Squares of differential operators for a quartic dispersion

(a) On the line, with p = −i d/dx, let H = p⁴ − (1/2)p² + 2x⁴ + 2x². Enclose E₀, the infimum of ⟨H⟩.
(b) As in (a), with H = p⁴ − 6p² + 2x⁴ + 2x².

Bounds are rounded outwards (lower ones down, upper ones up). Gaps and percentages come from the rounded numbers as printed.

(a) H is real, so take ψ real. Products are reduced by parts: ∫fψψ′ = −½∫f′ψ², ∫fψ′ψ″ = −½∫f′ψ′² and ∫fψψ″ = ∫(½f″ψ² − fψ′²).

The squares
  ‖ψ″ + (2/3)ψ‖² = ⟨p⁴ − (4/3)p² + 4/9⟩
  2‖x²ψ − (1/3)ψ‖² = ⟨2x⁴ − (4/3)x² + 2/9⟩
  (5/6)‖ψ′ + 2xψ‖² = ⟨(5/6)p² + (10/3)x² − 5/3⟩
add up to ⟨H − 1⟩, so E₀ ≥ 1.

Mixing xψ′ into the squares does better:
  ‖ψ″ + (7/5)x²ψ + (33/20)xψ′ + (21/20)ψ‖² = ⟨p⁴ − (31/400)px²p − (15/4)p² + (49/25)x⁴ − (399/100)x² + 217/100⟩
  (1/25)‖x²ψ + xψ′ − (1/2)ψ‖² = ⟨(1/25)px²p + (1/25)x⁴ − (4/25)x² + 3/100⟩
  (3/80)‖xψ′ + ψ‖² = ⟨(3/80)px²p⟩
  (13/4)‖ψ′ + (89/65)xψ‖² = ⟨(13/4)p² + (7921/1300)x² − 89/20⟩
  (37/650)‖xψ‖² = ⟨(37/650)x²⟩
These add up to ⟨H − 9/4⟩, so E₀ ≥ 9/4 = 2.25.

The state e^(−3x²/4) has ⟨p⁴⟩ = 27/16, ⟨p²⟩ = 3/4, ⟨x⁴⟩ = 1/3 and ⟨x²⟩ = 1/3, so E₀ ≤ 27/16 − 3/8 + 2/3 + 2/3 = 127/48 < 2.646.

The state (1 + x²/2)e^(−x²) has ⟨p⁴⟩ = 105/83, ⟨p²⟩ = 55/83, ⟨x⁴⟩ = 537/1328 and ⟨x²⟩ = 127/332, so E₀ ≤ 105/83 − 55/166 + 537/664 + 127/166 = 1665/664 < 2.508.

So 2.250 ≤ E₀ ≤ 2.508, a gap of 10% of the height above the least value of H's Weyl symbol (2.51). Numerically (uncertified) E₀ ≈ 2.4454. On the same scale the lower bounds 1.000 and 2.250 miss it by 58% and 7.8%, and the upper bounds 2.646 and 2.508 by 8.0% and 2.5%.

(b) The squares
  ‖ψ″ + (49/16)ψ‖² = ⟨p⁴ − (49/8)p² + 2401/256⟩
  2‖x²ψ − (3/32)ψ‖² = ⟨2x⁴ − (3/8)x² + 9/512⟩
  (1/8)‖ψ′ + (7/2)xψ‖² = ⟨(1/8)p² + (49/32)x² − 7/16⟩
  (27/32)‖xψ‖² = ⟨(27/32)x²⟩
add up to ⟨H + 4587/512⟩, so E₀ ≥ −4587/512 > −8.96.

Mixing xψ′ into the squares does better:
  ‖ψ″ + (7/5)x²ψ + (33/20)xψ′ + (23/10)ψ‖² = ⟨p⁴ − (31/400)px²p − (25/4)p² + (49/25)x⁴ − (49/100)x² + 859/200⟩
  (1/25)‖x²ψ + xψ′ − (1/2)ψ‖² = ⟨(1/25)px²p + (1/25)x⁴ − (4/25)x² + 3/100⟩
  (3/80)‖xψ′ + (2/3)ψ‖² = ⟨(3/80)px²p − 1/120⟩
  (1/4)‖ψ′ + (16/5)xψ‖² = ⟨(1/4)p² + (64/25)x² − 4/5⟩
  (9/100)‖xψ‖² = ⟨(9/100)x²⟩
These add up to ⟨H + 211/60⟩, so E₀ ≥ −211/60 > −3.52.

The state e^(−x²) has ⟨p⁴⟩ = 3, ⟨p²⟩ = 1, ⟨x⁴⟩ = 3/16 and ⟨x²⟩ = 1/4, so E₀ ≤ 3 − 6 + 3/8 + 1/2 = −17/8 < −2.12.

The state (1 − x²/2)e^(−5x²/8) has ⟨p⁴⟩ = 925/192, ⟨p²⟩ = 35/24, ⟨x⁴⟩ = 4/15 and ⟨x²⟩ = 2/9, so E₀ ≤ 925/192 − 35/4 + 8/15 + 4/9 = −8509/2880 < −2.95.

So −3.52 ≤ E₀ ≤ −2.95, a gap of 9.7% of the height above the least value of H's Weyl symbol (5.87). Numerically (uncertified) E₀ ≈ −3.134. On the same scale the lower bounds −8.96 and −3.52 miss it by 99% and 6.6%, and the upper bounds −2.12 and −2.95 by 17% and 3.1%.